Young-diagram inequalities for the SU(3) chain with bond pattern J, J, J′, J′

For each n ∈ ℤ, the sites aₙ, bₙ, cₙ and dₙ have three states (colours), P swaps two sites, and

H = Σₙ [2 [P(aₙ, bₙ) + P(bₙ, cₙ)] + 3 [P(cₙ, dₙ) + P(dₙ, aₙ₊₁)]].

Bound the ground-state energy per cell, e, in exact rationals.

Bounds and percentage ranges are rounded outwards (lower ends down, upper ends up), but values after ≈ are rounded to the nearest. The gap and percentages come from the printed bounds.

Averaged over n, let x = ⟨P(aₙ, bₙ) + P(bₙ, cₙ)⟩/2 and y = ⟨P(cₙ, dₙ) + P(dₙ, aₙ₊₁)⟩/2, so that e = 4x + 6y. A block here is two groups of sites, with one coupling inside each and one between them. The sum P(A) of all swaps in a group equals Σ(column − row) over the boxes of its Young diagram, which has at most three rows and is written by row lengths. The swaps across are P(A; B) = P(A ∪ B) − P(A) − P(B), and α⊗β → γ gives the diagrams of A, B and A ∪ B. A block's lowest level, averaged over its images under the lattice's symmetries, is a linear inequality on the means, and a linear program combines these.

Single bonds give x ≥ −1 and y ≥ −1, so e ≥ −4 − 6 = −10. Such blocks of three, four, five or six gain nothing in x and y alone.

Bring in the uncoupled p = ⟨P(bₙ, dₙ) + P(dₙ, bₙ₊₁)⟩/2, which must cancel in the end:
- 2P(b₁, d₁; c₁) − P(b₁, d₁) is least for [11]⊗[1] → [111], at 2(−3 + 1) − (−1) = −3, tied with [2]⊗[1] → [21], so 2x + 2y − p ≥ −3.
- P(b₁, c₁, a₂, b₂; d₁) is least for [22]⊗[1] → [221], at −2 − 0 = −2, tied with [31]⊗[1] → [311], so y + p ≥ −1.
Then e = 2(2x + 2y − p) + 2(y + p) ≥ −6 − 2 = −8. An optimal point is x = −1/2, y = −1, p = 0.

All two-group blocks of up to six among seven consecutive sites (ordered a₁, b₁, c₁, d₁, a₂, …), with 15 unknowns, stay at −8. The uncoupled p was picked with hindsight, by trying subsets of the means in this program's certificate.

From above, take products of antisymmetrized blocks. A swap is −1 inside one, and between blocks its mean is the chance of equal colours. Periods of 1, 2 and 3 cells were searched.
- Single sites, repeated every cell: give colour 1 to a₁, c₁ and colour 2 to b₁, d₁. Then x = 0 and y = 0, so e ≤ 0.
- Pairs, repeated every cell: antisymmetrize a₁b₁ in colours {1, 2} and c₁d₁ in colours {1, 3}. Then x = (−1 + 1/4)/2 = −3/8 and y = (−1 + 1/4)/2 = −3/8, so e ≤ −15/4 = −3.75.
- Up to three sites, repeated every three cells: antisymmetrize a₁b₁c₁ in a singlet, d₁a₂b₂ in a singlet, c₂d₂a₃ in a singlet and b₃c₃d₃ in a singlet. Then x = (−4×1 + 2×1/3)/6 = −5/9 and y = (2×1/3 − 4×1)/6 = −5/9, so e ≤ −50/9 ≈ −5.5556.

Numerically, weighted clusters of 9 sites certify e ≥ −7.355 (0.5 s for the best cluster tried), and a matrix-product state of bond dimension 32 certifies e ≤ −7.107 (2 s). The gap between the rational bounds −8 and −50/9 is 2.44, about 23% of the best upper bound's depth below the infinite-temperature energy of 10/3. By the numerical bounds, the rational lower bound's own error is 26 to 37% of that gap.

The matrix-product state has x = −0.6086, y = −0.7788 and p = 0.0685 (uncertified). Its excess over −8, which includes its own error, is the sum of each inequality's slack times its multiplier:

inequality | slack | multiplier | product
2x + 2y − p ≥ −3 | 0.1567 | 2 | 0.3134
y + p ≥ −1 | 0.2897 | 2 | 0.5794

These products, from the rounded means, add up to 0.8928.